A one-dimensional mixture of three Bose gases and one Fermi gas with contact repulsion

Spinless particles fill an infinite line, with ħ = 1, total density 1 and pair potentials λc δ(x − x′). We bound the ground-state energy per particle, E, at λ = 0.02, 0.2, 1 and 5.

Species | Density | Mass | c with A | c with B | c with C | c with D
A (boson) | 0.1 | 1 | 4 | 6 | 0 | 1
B (boson) | 0.2 | 5 | 6 | 5 | 5 | 3
C (boson) | 0.4 | 2 | 0 | 5 | 6 | 5
D (fermion) | 0.3 | 1 | 1 | 3 | 5 | –

Bounds on E and e(γ) are rounded outwards (lower ones down, upper ones up). Gaps come from the printed numbers.

A Lieb–Liniger gas of density n, inverse mass μ and coupling g has the energy density μn³e(γ)/2, with γ = g/(μn). Here e rises from γ at weak coupling to π²/3, and is enclosed from its integral equation, at the unrounded γ. The lowest state of any symmetry is bosonic, so this is a lower bound for any set of species that share μ and g. Split H into such pieces, where the μ's of those that hold a species add to at most its 1/mass, and the g's of those that hold a pair to at most its λc. The pieces' energies add to a lower bound. Like fermions never meet, so their coupling counts as ∞.

λ | Piece | n | μ | g | γ | e(γ) ≥ | Energy
0.02 | BCD | 0.9 | 0.07 | 0.06 | 0.952 | 0.6156 | 0.01571
0.02 | AD | 0.4 | 0.0063 | 0.02 | 7.94 | 2.140 | 0.00043
0.02 | BC | 0.6 | 0.13 | 0.04 | 0.513 | 0.3738 | 0.00525
0.02 | CD | 0.7 | 0.019 | 0.02 | 1.50 | 0.8637 | 0.00281
0.02 | A | 0.1 | 0.9937 | 0.06 | 0.604 | 0.4280 | 0.00021
0.02 | D | 0.3 | 0.9047 | ∞ | ∞ | 3.289 | 0.04017
So E ≥ 0.0645. Unused coupling: AB 0.12, CD 0.02.
0.2 | BCD | 0.9 | 0.198 | 0.6 | 3.37 | 1.444 | 0.1042
0.2 | AD | 0.4 | 0.063 | 0.2 | 7.94 | 2.140 | 0.0043
0.2 | BC | 0.6 | 0.002 | 0.017 | 14.2 | 2.538 | 0.0005
0.2 | CD | 0.7 | 0.23 | 0.4 | 2.48 | 1.207 | 0.0476
0.2 | A | 0.1 | 0.937 | 0.6 | 6.40 | 1.971 | 0.0009
0.2 | C | 0.4 | 0.07 | 0.183 | 6.54 | 1.987 | 0.0045
0.2 | D | 0.3 | 0.509 | ∞ | ∞ | 3.289 | 0.0226
So E ≥ 0.184. Unused coupling: AB 1.2, BB 0.383, BC 0.383.
1 | BCD | 0.9 | 0.2 | 2.67 | 14.8 | 2.565 | 0.1870
1 | AD | 0.4 | 0.29 | 1 | 8.62 | 2.202 | 0.0204
1 | CD | 0.7 | 0.3 | 2.33 | 11.1 | 2.382 | 0.1226
1 | A | 0.1 | 0.71 | 3 | 42.3 | 2.999 | 0.0011
1 | D | 0.3 | 0.21 | ∞ | ∞ | 3.289 | 0.0093
So E ≥ 0.340. Unused coupling: AB 6, BB 2.33, BC 2.33, BD 0.33, CC 1.
5 | BCD | 0.9 | 0.2 | 13 | 72.2 | 3.115 | 0.2271
5 | AD | 0.4 | 0.5 | 5 | 25.0 | 2.823 | 0.0452
5 | CD | 0.7 | 0.3 | 12 | 57.1 | 3.071 | 0.1580
5 | A | 0.1 | 0.5 | 15 | 300 | 3.246 | 0.0008
So E ≥ 0.431. Unused coupling: AB 30, BB 12, BC 12, BD 2, CC 5.

From above, a group of species shares one Lieb–Liniger wavefunction, with μ averaged over its particles and g over its pairs. Groups that overlap are independent, and add the mean field λc n n′ for each two of their species. Separate domains divide the line; n is then the density inside one, and its energy is weighted by its share.

λ | Group | Domain (share) | n | μ | g | γ | e(γ) ≤ | Energy
0.02 | A | 1 (1) | 0.1 | 1 | 0.08 | 0.800 | 0.5372 | 0.00027
0.02 | BC | 1 (1) | 0.6 | 0.4 | 49/450 | 0.454 | 0.3373 | 0.01457
0.02 | D | 1 (1) | 0.3 | 1 | ∞ | ∞ | 3.290 | 0.04442
Mean field adds 0.01860, so E ≤ 0.0779.
0.2 | A | 1 (0.83) | 10/83 | 1 | 0.8 | 6.64 | 2.0005 | 0.0015
0.2 | C | 1 (0.83) | 40/83 | 0.5 | 1.2 | 4.98 | 1.7658 | 0.0410
0.2 | D | 1 (0.83) | 30/83 | 1 | ∞ | ∞ | 3.2899 | 0.0645
0.2 | B | 2 (0.17) | 20/17 | 0.2 | 1 | 4.25 | 1.6346 | 0.0452
Mean field adds 0.1518, so E ≤ 0.304.
1 | A | 1 (0.4) | 0.25 | 1 | 4 | 16.0 | 2.609 | 0.0082
1 | C | 1 (0.4) | 1 | 0.5 | 6 | 12.0 | 2.435 | 0.2435
1 | B | 2 (0.16) | 1.25 | 0.2 | 5 | 20.0 | 2.725 | 0.0852
1 | D | 3 (0.44) | 15/22 | 1 | ∞ | ∞ | 3.290 | 0.2294
So E ≤ 0.567.
5 | A | 1 (0.43) | 10/43 | 1 | 20 | 86.0 | 3.143 | 0.0085
5 | C | 1 (0.43) | 40/43 | 0.5 | 30 | 64.5 | 3.096 | 0.2679
5 | B | 2 (0.16) | 1.25 | 0.2 | 25 | 100 | 3.163 | 0.0988
5 | D | 3 (0.41) | 30/41 | 1 | ∞ | ∞ | 3.290 | 0.2642
So E ≤ 0.640.

Method | λ = 0.02 | λ = 0.2 | λ = 1 | λ = 5
E ≥, pieces of one species (0.04 s per λ) | 0.0524 | 0.078 | 0.094 | 0.099
E ≥, pieces of up to two species (0.09 s) | 0.0597 | 0.159 | 0.276 | 0.336
E ≥, pieces of up to three species (0.1 s) | 0.0645 | 0.184 | 0.340 | 0.431
E ≥, pieces of up to four species (0.1 s) | 0.0645 | 0.184 | 0.340 | 0.431
E ≤, all independent | 0.0791 | 0.345 | 1.425 | 6.750
E ≤, one group | 1.0528 | 1.053 | 1.053 | 1.053
E ≤, all apart | 0.1668 | 0.460 | 0.758 | 0.908
E ≤, best grouping | 0.0779 | 0.304 | 0.567 | 0.640
best gap/upper bound | 17% | 39% | 40% | 33%